Lehmann's and Ritz's bounds from two functions for a linear rotor in an axial field

(a) A linear rotor has H = L² + V with V = −(1/4) cos θ − (1/2) cos²θ, in units of its rotational constant. E₀ < E₁ < … are its levels with L_z = 1. Enclose E₀ and E₁ with 2 × 2 matrices.
(b) As in (a), with V = −(1/2) cos θ − (1/2) cos²θ.

Bounds, including those on roots, are rounded outwards (lower ones down, upper ones up). Percentage gaps come from the rounded numbers as printed.

(a) Writing ψ = f(θ) sin θ e^(iϕ) turns H into −∇² + V on f, where ∇²f = f″ + 3f′ cot θ, with weight sin³θ, and V gains the constant 2. With c = cos θ ∈ [−1, 1] and the constant 2 included, V = −c²/2 − c/4 + 2.

Without V, level n is n(n + 3). Since
  V − 5/4 = −c²/2 − c/4 + 3/4 = (1 − c)(c/2 + 3/4) ≥ 0
min–max gives E₂ ≥ 10 + 5/4 = 45/4.

Put K = H − 45/4, and take χ₁ = 1 and χ₂ = c. Then Kχ₁ = −c²/2 − c/4 − 37/4 and Kχ₂ = −c³/2 − c²/4 − 21c/4. Averaging over the normalized measure, ⟨cⁿ⁺²⟩/⟨cⁿ⟩ = (n + 1)/(n + 5) and odd moments vanish, so ⟨c²⟩ = 1/5, ⟨c⁴⟩ = 3/35 and ⟨c⁶⟩ = 1/21. Then
  A₁₁ = (χ₁, Kχ₁) = ⟨−c²/2 − c/4 − 37/4⟩ = −1/10 − 37/4 = −187/20
  A₁₂ = (χ₁, Kχ₂) = ⟨−c³/2 − c²/4 − 21c/4⟩ = −1/20
  A₂₂ = (χ₂, Kχ₂) = ⟨−c⁴/2 − c³/4 − 21c²/4⟩ = −3/70 − 21/20 = −153/140
  B₁₁ = (Kχ₁, Kχ₁) = ⟨c⁴/4 + c³/4 + 149c²/16 + 37c/8 + 1369/16⟩ = 3/140 + 149/80 + 1369/16 = 4897/56
  B₁₂ = (Kχ₁, Kχ₂) = ⟨c⁵/4 + c⁴/4 + 117c³/16 + 29c²/8 + 777c/16⟩ = 3/140 + 29/40 = 209/280
  B₂₂ = (Kχ₂, Kχ₂) = ⟨c⁶/4 + c⁵/4 + 85c⁴/16 + 21c³/8 + 441c²/16⟩ = 1/84 + 51/112 + 441/80 = 5023/840
and the overlaps are S = [[1, 0], [0, 1/5]]. A is negative definite, with determinant 7151/700.

Write E = 45/4 − s. Ritz's det(A + sS) = 0 is 140s² − 2074s + 7151 = 0, with roots of at least 9.35321 and 5.46107. Lehmann's det(B + sA) = 0 is 300342s² − 4451236s + 15357139 = 0, with roots of at most 9.35452 and 5.46605. The latter is Ritz's method for 1/K on the vectors Kχ, and gives lower bounds on E₀ and E₁, since K has no third negative level.

So 1.89548 ≤ E₀ ≤ 1.89679 and 5.78395 ≤ E₁ ≤ 5.78893, gaps of 0.034% and 0.13% of the numerical spacing. The uncertified numerical values are 1.895552 and 5.785651.

(b) With c = cos θ ∈ [−1, 1] and the constant 2 included, V = −c²/2 − c/2 + 2.

Without V, level n is n(n + 3). Since
  V − 1 = −c²/2 − c/2 + 1 = (1 − c)(c/2 + 1) ≥ 0
min–max gives E₂ ≥ 10 + 1 = 11.

Put K = H − 11, and take χ₁ = 1 and χ₂ = c. Then Kχ₁ = −c²/2 − c/2 − 9 and Kχ₂ = −c³/2 − c²/2 − 5c. Averaging over the normalized measure, ⟨cⁿ⁺²⟩/⟨cⁿ⟩ = (n + 1)/(n + 5) and odd moments vanish, so ⟨c²⟩ = 1/5, ⟨c⁴⟩ = 3/35 and ⟨c⁶⟩ = 1/21. Then
  A₁₁ = (χ₁, Kχ₁) = ⟨−c²/2 − c/2 − 9⟩ = −1/10 − 9 = −91/10
  A₁₂ = (χ₁, Kχ₂) = ⟨−c³/2 − c²/2 − 5c⟩ = −1/10
  A₂₂ = (χ₂, Kχ₂) = ⟨−c⁴/2 − c³/2 − 5c²⟩ = −3/70 − 1 = −73/70
  B₁₁ = (Kχ₁, Kχ₁) = ⟨c⁴/4 + c³/2 + 37c²/4 + 9c + 81⟩ = 3/140 + 37/20 + 81 = 5801/70
  B₁₂ = (Kχ₁, Kχ₂) = ⟨c⁵/4 + c⁴/2 + 29c³/4 + 7c² + 45c⟩ = 3/70 + 7/5 = 101/70
  B₂₂ = (Kχ₂, Kχ₂) = ⟨c⁶/4 + c⁵/2 + 21c⁴/4 + 5c³ + 25c²⟩ = 1/84 + 9/20 + 5 = 1147/210
and the overlaps are S = [[1, 0], [0, 1/5]]. A is negative definite, with determinant 237/25.

Write E = 11 − s. Ritz's det(A + sS) = 0 is 35s² − 501s + 1659 = 0, with roots of at least 9.11282 and 5.20146. Lehmann's det(B + sA) = 0 is 34839s² − 499204s + 1655786 = 0, with roots of at most 9.11443 and 5.21446.

So 1.88557 ≤ E₀ ≤ 1.88718 and 5.78554 ≤ E₁ ≤ 5.79854, gaps of 0.041% and 0.33% of the numerical spacing. The uncertified numerical values are 1.885700 and 5.788363.